The 4fσ level of OH⁸⁺ at R = 1.5 bohr

An electron in ℝ³ has H = −½Δ − 8/r_A − 1/r_B in atomic units, with A and B fixed 1.5 apart. In ξ = (r_A+r_B)/1.5 and η = (r_B−r_A)/1.5, 4fσ has axial angular momentum m = 0, no node in ξ and 3 nodes in η. We enclose the 4fσ eigenvalue E.

Bounds are rounded outwards (lower ones down, upper ones up). Gaps and percentages come from the printed numbers, unless stated otherwise.

At R = 0 the level is the 4f state of charge 9, at −81/32. 1sσ, 2pσ, 3dσ and 4fσ never cross, so at large R they end at −32 (n = 1 on A), −8 (n = 2 on A), −32/9 (n = 3 on A) and −2 (n = 4 on A), 4fσ with parabolic numbers n₁ = 0, n₂ = 3.

With E = −(8/9)p², 2r_Ar_B(H−E) splits into
X = −∂(ξ²−1)∂ + p²(ξ²−1) − 13.5ξ on ξ > 1 and Y = −∂(1−η²)∂ + p²(1−η²) − 10.5η on |η| < 1.
Let α be X's lowest eigenvalue, and β Y's fourth. Both grow with p, and they cancel at the p of 4fσ. So any p and λ with α ≥ λ ≥ −β prove E ≥ −(8/9)p², and the reverse inequalities prove the reverse.

For a lower bound take p = 1.77 and λ = −14.65, and put ν = 13.5/2p = 225/59 and x = 3.54(ξ−1). Expand in Laguerre functions, f = e^(−x/2) Σ cₖLₖ(x). X is the diagonal 7.08(k+1/2) − ν(ν−1) − 13.5, plus D†D with D = x d/dx + x/2 − 166/59. D†D is a sum of squares that link neighbouring k. Dropping the squares that reach k ≥ 3 can only lower X + 14.65. It leaves a diagonal tail ≥ 15.2 and this form, exact in the proof and rounded here:
−6.040c₀² + 1.040c₁² + 8.120c₂² + (2.814c₀ + c₁)² + (1.814c₁ + 2c₂)².
Gaussian elimination, here and below on the exact form, gives the pivots 1.88 (c₀), 1.11 (c₁), 0.275 (c₂). Each negative one counts an eigenvalue under λ, and with no negative pivot, α ≥ −14.65.

On series Σ (2l+1)uₗPₗ(η) of Legendre polynomials, Y − 14.65 has the form Σ [(2l+1)(l²+l−25.15)uₗ² + 10.5(l+1)(uₗ−uₗ₊₁)² + 3.1329(l+1)(l+2)(uₗ−uₗ₊₂)²/(2l+3)]. Dropping the squares that reach l ≥ 7 leaves a tail ≥ 30.85 and this symmetric 7×7 band matrix:
l | diagonal | to l+1 | to l+2 | pivot
0 | −12.56 | −10.5 | −2.089 | −12.6
1 | −34.19 | −21 | −3.759 | −25.4
2 | −35.79 | −31.5 | −5.371 | −20.9
3 | −7.829 | −42 | −6.962 | 32.1
4 | 62.06 | −52.5 | −8.544 | 26.1
5 | 175.8 | −63 | – | 36.3
6 | 290.6 | – | – | 99.5
With 3 negative pivots, β ≥ 14.65 and E ≥ −(8/9)(1.77)² ≥ −2.785.

For an upper bound keep every square, but set the coefficients with k ≥ 3 or l ≥ 7 to zero, which can only raise α and β. At p = 1.75, λ = −14.8 and ν = 27/7, X + 14.8 gives
−6.220c₀² + 0.7796c₁² + 7.780c₂² + (2.857c₀ + c₁)² + (1.857c₁ + 2c₂)² + (0.8571c₂)²,
which is about −0.21 at (c₀, c₁, c₂) = (4, −3, 1), so α < −14.8. Y − 14.8 gives Σ [(2l+1)(l²+l−25.3)uₗ² + 10.5(l+1)(uₗ−uₗ₊₁)² + 3.0625(l+1)(l+2)(uₗ−uₗ₊₂)²/(2l+3)]:
l | diagonal | to l+1 | to l+2 | pivot
0 | −12.76 | −10.5 | −2.042 | −12.8
1 | −34.73 | −21 | −3.675 | −26.1
2 | −36.71 | −31.5 | −5.25 | −22.1
3 | −9.119 | −42 | −6.806 | 28.9
4 | 60.40 | −52.5 | −8.352 | 18.9
5 | 183.9 | −63 | – | −12.9
6 | 373.4 | – | – | 993
With 4 negative pivots, β < 14.8 and E < −2.722.

Keeping N Laguerre and L Legendre terms, and tuning p, gives these bounds on E. The spreads are the distances between the two bounds on α, and on β, at the true p.
N | L | α spread | β spread | lower | upper | gap/(−E) | time
0 | 0 | – | – | −32.7 | none | – | 6 ms
2 | 5 | 1 | 2 | −3.31 | −2.51 | 29% | 9 ms
3 | 7 | 0.02 | 0.05 | −2.770 | −2.751 | 0.69% | 8 ms
4 | 9 | 8×10⁻⁶ | 9×10⁻⁵ | −2.754051 | −2.754023 | 0.0010% | 8 ms
4 | 11 | 8×10⁻⁶ | 4×10⁻⁸ | −2.7540264 | −2.7540242 | 8.0×10⁻⁵% | 9 ms
5 | 11 | 1×10⁻⁷ | 4×10⁻⁸ | −2.754025123 | −2.754025081 | 1.5×10⁻⁶% | 9 ms
The first row, with no squares, solves 2p + 6.75/p − 45.5625/p² = 12. With long cuts but one whole group of squares omitted, the bound is −10.6 without 10.5(1−η) (285% too low), −4.28 without D†D (55% too low) and −3.29 without p²(1−η²) (19% too low).

Uncertified, the eigenfunctions of X and Y for 4fσ have ⟨ξ⟩ = 1.852, ⟨ξ²⟩ = 3.831, ⟨η⟩ = −0.255 and ⟨η²⟩ = 0.555. So ⟨1/r_A⟩ = (4/3)(1.852 − 0.255)/(3.831 − 0.555) = 0.650, ⟨1/r_B⟩ = (4/3)(1.852 + 0.255)/(3.831 − 0.555) = 0.858. Their unrounded values give ⟨−½Δ⟩ = 3.30 and, by the virial theorem, dE/dR = −0.37.

Going through the components of 4f, cuts that reach a gap of 0.01% before rounding give:
level | ξ, η nodes | p | N | L | E
4fσ | 0, 3 | 1.8 | 4 | 9 | [−2.7541, −2.7540]
4fπ | 0, 2 | 1.7 | 4 | 8 | [−2.5971, −2.5970]
4fδ | 0, 1 | 1.7 | 3 | 7 | [−2.4873, −2.4872]
4fφ | 0, 0 | 1.6 | 3 | 5 | [−2.4144, −2.4141]
This proves 4fσ < 4fπ < 4fδ < 4fφ.